Bounds on two electrons on six charges 3/2 (centred trigonal bipyramid, R = 1.5 bohr) carried over from other molecules

Two electrons move in the continuum around fixed point charges: X(2) and X(3) are the poles of a trigonal bipyramid and X(4), X(5) and X(6) its equator, all at a distance R from X(1) at its centre, where R = 1.5. In atomic units Ĥ = h₁ + h₂ + 1/r₁₂, with h = −∇²/2 − (3/2)/r_X(1) − (3/2)/r_X(2) − (3/2)/r_X(3) − (3/2)/r_X(4) − (3/2)/r_X(5) − (3/2)/r_X(6). Energies omit the Coulomb energy among the centres, 5·(9/4)/1.5 + 6·(9/4)/2.1213 + 3·(9/4)/2.5981 + (9/4)/3 ≈ 17.212. The point group is D3h, with X(1) at (0, 0, 0), X(2) at (0, 0, 1.50) and X(4) at (1.50, 0, 0) and the others placed by symmetry. How well do certified results for other charges and sizes bound the energy E of its lowest singlet and triplet, with no new integral?

Bounds are rounded outwards (lower ones down, upper ones up), with L/κ and its weighted sum rounded down and the cost of missing charge up. Percentages come from the printed numbers.

Let another molecule have the certified lower bound L, and fit on some of these centres when enlarged κ times. Scaling gives κT − ΣZ/r + 1/r₁₂ ≥ L/κ with its charges Z, where T is the kinetic energy. Averaging over equivalent placings shares those charges out. From a library of solved molecules of comparable charge and size, a linear program picks some, with weights w that use no more repulsion than Ĥ has (Σw ≤ 1), and leave a share t = 1 − Σwκ ≥ 0 of T. If charges totalling z are missing once w is rounded down, they and tT are bounded like a hydrogenic atom, which costs z²/t for singlets and 5z²/(8t) for triplets. Then E is at least Σ wL/κ less that cost. Each row names a molecule, its charges and the centres that it is put on, and κ is the first two centres' distance here over that in the molecule (rounded up if irrational).

singlets of diatomics | L | κ | Z at X(1) | Z at X(2) | Z at X(4) | L/κ | w
Li₂⁴⁺ (3, 3) on X(1), X(2) | −11.539 | 1.5/2 = 0.75 | 3 | 1.5 | 0 | −15.386 | 0.07
Be₂⁶⁺ (4, 4) on X(2), X(4) | −18.805 | 2.12132/2.5 ≈ 0.84853 | 0 | 2 | 4/3 | −22.162 | 0.375
C₂¹⁰⁺ (6, 6) on X(1), X(2) | −44.857 | 1.5/1.25 = 1.2 | 6 | 3 | 0 | −37.381 | 0.214
N₂¹²⁺ (7, 7) on X(4), X(5) | −57.682 | 2.598076/1.5 ≈ 1.73206 | 0 | 0 | 14/3 | −33.303 | 0.214
weighted sum |  | 0.99815959 | 1.494 | 1.497 | 562/375 | −24.5142 | 0.873

With z = 0.006 + 2·0.003 + 3·1/750 and t = 0.00184041, E ≥ −24.5142 − 0.1391 = −24.6533.

singlets of up to four centres | L | κ | Z at X(1) | Z at X(2) | Z at X(4) | L/κ | w
Be₃¹⁰⁺ (4, 4, 4) on X(2), X(4), X(3) | −27.909 | 2.12132/1.25 ≈ 1.69706 | 0 | 4 | 4/3 | −16.446 | 0.246
Li₃⁷⁺ (3, 3, 3) on X(2), X(1), X(3) | −15.872 | 1.5/1.5 = 1 | 3 | 3 | 0 | −15.872 | 0.158
Be₃¹⁰⁺ (4, 4, 4) on X(2), X(1), X(3) | −27.140 | 1.5/1.25 = 1.2 | 4 | 4 | 0 | −22.617 | 0.009
He₃H⁵⁺ (1, 2, 2, 2) on X(1), X(4), X(5), X(6) | −6.476 | 1.5/2.5 = 0.6 | 1 | 0 | 2 | −10.794 | 0.183
He₄⁶⁺ (2, 2, 2, 2) on X(1), X(4), X(5), X(6) | −9.140 | 1.5/2 = 0.75 | 2 | 0 | 2 | −12.187 | 0.401
weighted sum |  | 0.99682676 | 1.495 | 1.494 | 1.496 | −13.6194 | 0.997

With z = 0.005 + 2·0.006 + 3·0.004 and t = 0.00317324, E ≥ −13.6194 − 0.2651 = −13.8845.

singlets of up to six centres | L | κ | Z at X(1) | Z at X(2) | Z at X(4) | L/κ | w
H₆⁴⁺ (1, 1, 1, 1, 1, 1) on X(1), X(2), X(3), X(4), X(5), X(6) | −5.292 | 1.5/2 = 0.75 | 1 | 1 | 1 | −7.056 | 0.5
He₅H⁹⁺ (1, 2, 2, 2, 2, 2) on X(1), X(2), X(3), X(4), X(5), X(6) | −15.618 | 1.5/1.25 = 1.2 | 1 | 2 | 2 | −13.015 | 0.037
He₆¹⁰⁺ (2, 2, 2, 2, 2, 2) on X(1), X(2), X(3), X(4), X(5), X(6) | −18.774 | 1.5/1.25 = 1.2 | 2 | 2 | 2 | −15.645 | 0.462
weighted sum |  | 0.9738 | 1.461 | 1.498 | 1.498 | −11.2376 | 0.999

With z = 0.039 + 2·0.002 + 3·0.002 and t = 0.0262, E ≥ −11.2376 − 0.0917 = −11.3293. From above, the library's best singlet trial function for this shape, that of He₆¹⁰⁺ (2, 2, 2, 2, 2, 2) on X(1), X(2), X(3), X(4), X(5), X(6), with κ = 1.2, has T ≤ 4.010, 1/r₁₂ ≤ 1.112 and Σ1/r ≥ 3.735 at X(1), 1.660 at X(2)/X(3) and 1.630 at X(4)/X(5)/X(6), so E ≤ 4.010/1.2² + (1.112 − 1.5·3.735 − 3·1.660 − 4.5·1.630)/1.2 ≤ −11.219.

triplets of diatomics | L | κ | Z at X(1) | Z at X(2) | Z at X(4) | L/κ | w
Be₂⁶⁺ (4, 4) on X(2), X(4) | −18.805 | 2.12132/2.5 ≈ 0.84853 | 0 | 2 | 4/3 | −22.162 | 0.59
BBe⁷⁺ (5, 4) on X(1), X(2) | −25.865 | 1.5/1.5 = 1 | 5 | 2 | 0 | −25.865 | 0.037
B₂⁸⁺ (5, 5) on X(4), X(5) | −29.508 | 2.598076/2 ≈ 1.29904 | 0 | 0 | 10/3 | −22.716 | 0.152
CB⁹⁺ (6, 5) on X(1), X(2) | −38.546 | 1.5/1.25 = 1.2 | 6 | 2.5 | 0 | −32.122 | 0.097
CB⁹⁺ (6, 5) on X(1), X(4) | −38.546 | 1.5/1.25 = 1.2 | 6 | 0 | 5/3 | −32.122 | 0.121
weighted sum |  | 0.99668678 | 1.493 | 1.4965 | 1.495 | −24.4881 | 0.997

With z = 0.007 + 2·0.0035 + 3·0.005 and t = 0.00331322, E ≥ −24.4881 − 0.1587 = −24.6468.

triplets of up to four centres | L | κ | Z at X(1) | Z at X(2) | Z at X(4) | L/κ | w
Be₃¹⁰⁺ (4, 4, 4) on X(2), X(4), X(3) | −27.379 | 2.12132/1.25 ≈ 1.69706 | 0 | 4 | 4/3 | −16.134 | 0.266
Be₃¹⁰⁺ (4, 4, 4) on X(2), X(1), X(3) | −26.610 | 1.5/1.25 = 1.2 | 4 | 4 | 0 | −22.175 | 0.108
He₃H⁵⁺ (1, 2, 2, 2) on X(1), X(4), X(5), X(6) | −6.463 | 1.5/2.5 = 0.6 | 1 | 0 | 2 | −10.772 | 0.078
He₄⁶⁺ (2, 2, 2, 2) on X(1), X(4), X(5), X(6) | −8.758 | 1.5/2 = 0.75 | 2 | 0 | 2 | −11.678 | 0.494
weighted sum |  | 0.99831796 | 1.498 | 1.496 | 562/375 | −13.2957 | 0.946

With z = 0.002 + 2·0.004 + 3·1/750 and t = 0.00168204, E ≥ −13.2957 − 0.0729 = −13.3686.

triplets of up to six centres | L | κ | Z at X(1) | Z at X(2) | Z at X(4) | L/κ | w
H₆⁴⁺ (1, 1, 1, 1, 1, 1) on X(1), X(2), X(3), X(4), X(5), X(6) | −6.651 | 1.5/1.25 = 1.2 | 1 | 1 | 1 | −5.543 | 1/18
H₆⁴⁺ (1, 1, 1, 1, 1, 1) on X(1), X(2), X(3), X(4), X(5), X(6) | −4.844 | 1.5/2 = 0.75 | 1 | 1 | 1 | −6.459 | 4/9
He₆¹⁰⁺ (2, 2, 2, 2, 2, 2) on X(1), X(2), X(3), X(4), X(5), X(6) | −17.216 | 1.5/1.25 = 1.2 | 2 | 2 | 2 | −14.347 | 0.5
weighted sum |  | 1 | 1.5 | 1.5 | 1.5 | −10.3522 | 1

No charge is missing, so E ≥ −10.3522. From above, the library's best triplet trial function for this shape, that of He₆¹⁰⁺ (2, 2, 2, 2, 2, 2) on X(1), X(2), X(3), X(4), X(5), X(6), with κ = 1.2, has T ≤ 4.818, 1/r₁₂ ≤ 0.713 and Σ1/r ≥ 2.905 at X(1), 2.097 at X(2)/X(3) and 1.424 at X(4)/X(5)/X(6), so E ≤ 4.818/1.2² + (0.713 − 1.5·2.905 − 3·2.097 − 4.5·1.424)/1.2 ≤ −10.273.

Solving this system directly shows the losses. In brackets is each bound's distance from the direct upper bound, relative to the ionization energy (the ion's ground energy, from a separate trial function, less this level's upper bound: −6.095 + 11.254 = 5.159 for ¹A₁′, −6.095 + 10.301 = 4.206 for ³A₂″):

spin | direct enclosure | direct, without electron repulsion | carried lower bounds | carried upper bound
singlet | [−11.254373, −11.254230] | −12.194 (18%) | −24.6533 (260%), −13.8845 (51%), −11.3293 (1.5%) | −11.219 (0.68%)
triplet | [−10.301504, −10.301399] | −10.891 (14%) | −24.6468 (341%), −13.3686 (73%), −10.3522 (1.2%) | −10.273 (0.68%)

The carried bounds alone put the triplet at least 0.8668 above the singlet.